Closed-form bounds for a C₂₃H₁₇ radical with four hexagons in the Hubbard model

The molecule is C₂₃H₁₇, with the SMILES C=Cc1ccc2cc3ccccc3c([CH]c3ccccc3)c2c1. Its 23 carbons, numbered in that order, have one π orbital each, and the 26 bonds are 1–2–…–21, 22–23, 3–23, 6–22, 8–13, 14–22 and 16–21. The Hamiltonian is H = −t Σ hᵢⱼ + U Σ nᵢ↑nᵢ↓, where hᵢⱼ = Σσ (c†ᵢσ cⱼσ + h.c.) hops along a bond. Here t = 1 and U = 12, so energies are in units of t.

We bracket E₀, the lowest energy of this finite lattice model with 23 π electrons, from the bond graph and its spectrum. Working figures are rounded, while bounds come from interval arithmetic.

Bounds are rounded outwards (lower ones down, upper ones up), and working figures to the nearest. Gaps and percentages come from the printed bounds.

The graph is bipartite, with the 12 atoms 1, 3, 5, 7, 9, 11, 13, 15, 17, 19, 21 and 22 on one sublattice and 11 on the other, so by Lieb's theorem the ground state has spin 1/2. Its adjacency matrix A has one zero eigenvalue, and the others are ±x, where y = x² solves y¹¹ − 26y¹⁰ + 289y⁹ − … − 288 = 0. So x = 2.49463, 2.12676, 2.07496, 1.66794, 1.57641, 1.19713, 1.17376, 1 (twice), 0.74747 and 0.55821. Dropping the repulsion gives E₀ ≥ −2Σx ≥ −31.235.

Langer and Mattis's bound splits H − 69 by spin, into two copies of Tσ + 3Σsᵢ(nᵢσ − ½), where Tσ is one spin's hopping and sᵢ = 2nᵢ,−σ − 1 = ±1 is conserved. With s the diagonal matrix of those signs, each is at least −½tr√(A² + 9 − 3(As + sA)). Changing sign on one sublattice reverses only the last term, so by concavity it can be dropped:
E₀ ≥ 69 − tr√(A² + 9) ≈ 69 − 2(3.9017 + 3.6774 + 3.6477 + 3.4325 + 3.3890 + 3.2300 + 3.2214 + 2×3.1623 + 3.0917 + 3.0515) − 3 = −7.9350, and the certified bound is E₀ ≥ −7.935.

Counting closed walks avoids the eigenvalues. From tr A² = 52, Jensen's inequality gives E₀ ≥ 69 − 23√(52/23 + 9) ≥ −8.182. The graph has 26 bonds, 36 two-bond paths, 50 three-bond paths, seven three-armed stars and four 6-cycles, so tr A⁴ = 2×26 + 4×36 = 196 and tr A⁶ = 2×26 + 12×36 + 6×50 + 12×7 + 12×4 = 916. The Gauss rule with these moments of y = x² has nodes at the roots of 451y² − 2719y + 2304, 1.020 and 5.009, with weights 15.845 and 7.155. It can only overestimate √(y + 9), whose fourth derivative is negative, so E₀ ≥ −7.937, which recovers 99% of the 0.247 that Jensen lost.

For upper bounds, let the two spins fill the negative levels of −A with opposite staggered potentials ±Δ. At Δ = 5.8, with ω = √(x² + Δ²), each eigenvalue ±x contributes −x²/ω to the hopping energy and Δ/ω to the total staggered moment.

x | eigenvalues | ω | x²/ω | Δ/ω
2.49463 | 2 | 6.3137 | 0.9857 | 0.9186
2.12676 | 2 | 6.1776 | 0.7322 | 0.9389
2.07496 | 2 | 6.1600 | 0.6989 | 0.9416
1.66794 | 2 | 6.0351 | 0.4610 | 0.9610
1.57641 | 2 | 6.0104 | 0.4135 | 0.9650
1.19713 | 2 | 5.9223 | 0.2420 | 0.9793
1.17376 | 2 | 5.9176 | 0.2328 | 0.9801
1.00000 | 4 | 5.8856 | 0.1699 | 0.9855
0.74747 | 2 | 5.8480 | 0.0955 | 0.9918
0.55821 | 2 | 5.8268 | 0.0535 | 0.9954
0.00000 | 1 | 5.8000 | 0.0000 | 1.0000

The hopping energy is −8.5098, and the moment per atom is m = 0.96893. Each atom's double occupancy is (1 − mᵢ²)/4, and uneven moments only lower the total, so this spin-density wave's repulsion is at most 69(1 − m²) ≈ 4.2211, and E₀ ≤ −4.288. A self-consistent unrestricted determinant reaches −4.292, with |n↑ − n↓| = 0.99 (1), 0.97 (2, 4, 5, 7, 9, 10, 11, 12, 15, 17, 18, 19, 20, 21, 23) and 0.96 (3, 6, 8, 13, 14, 16, 22) on the atoms in brackets.

A product of singlets puts the six-electron ground state on the hexagons {3, 4, 5, 6, 22, 23}, {8, 9, 10, 11, 12, 13} and {16, 17, 18, 19, 20, 21} (at most −1.3998 each) and the two-electron one on 1–2 and 14–15 (6 − √40 = −0.3246 each), and leaves one electron on atom 7. The other six bonds average to zero, so E₀ ≤ −4.848.

With the product of singlets, −7.935 ≤ E₀ ≤ −4.848, a gap of 64% of that state's binding energy from separate atoms. The ground state is also a trial state at any other U′, with energy E₀ + (U′ − 12)D, where D = Σ⟨nᵢ↑nᵢ↓⟩. Langer and Mattis's bound is −13.398 at U′ = 6 and −2.936 at U′ = 35, so (−2.936 + 4.848)/23 ≤ D ≤ (−4.848 + 13.398)/6. The mean double occupancy D/23 therefore lies between 0.003 and 0.062.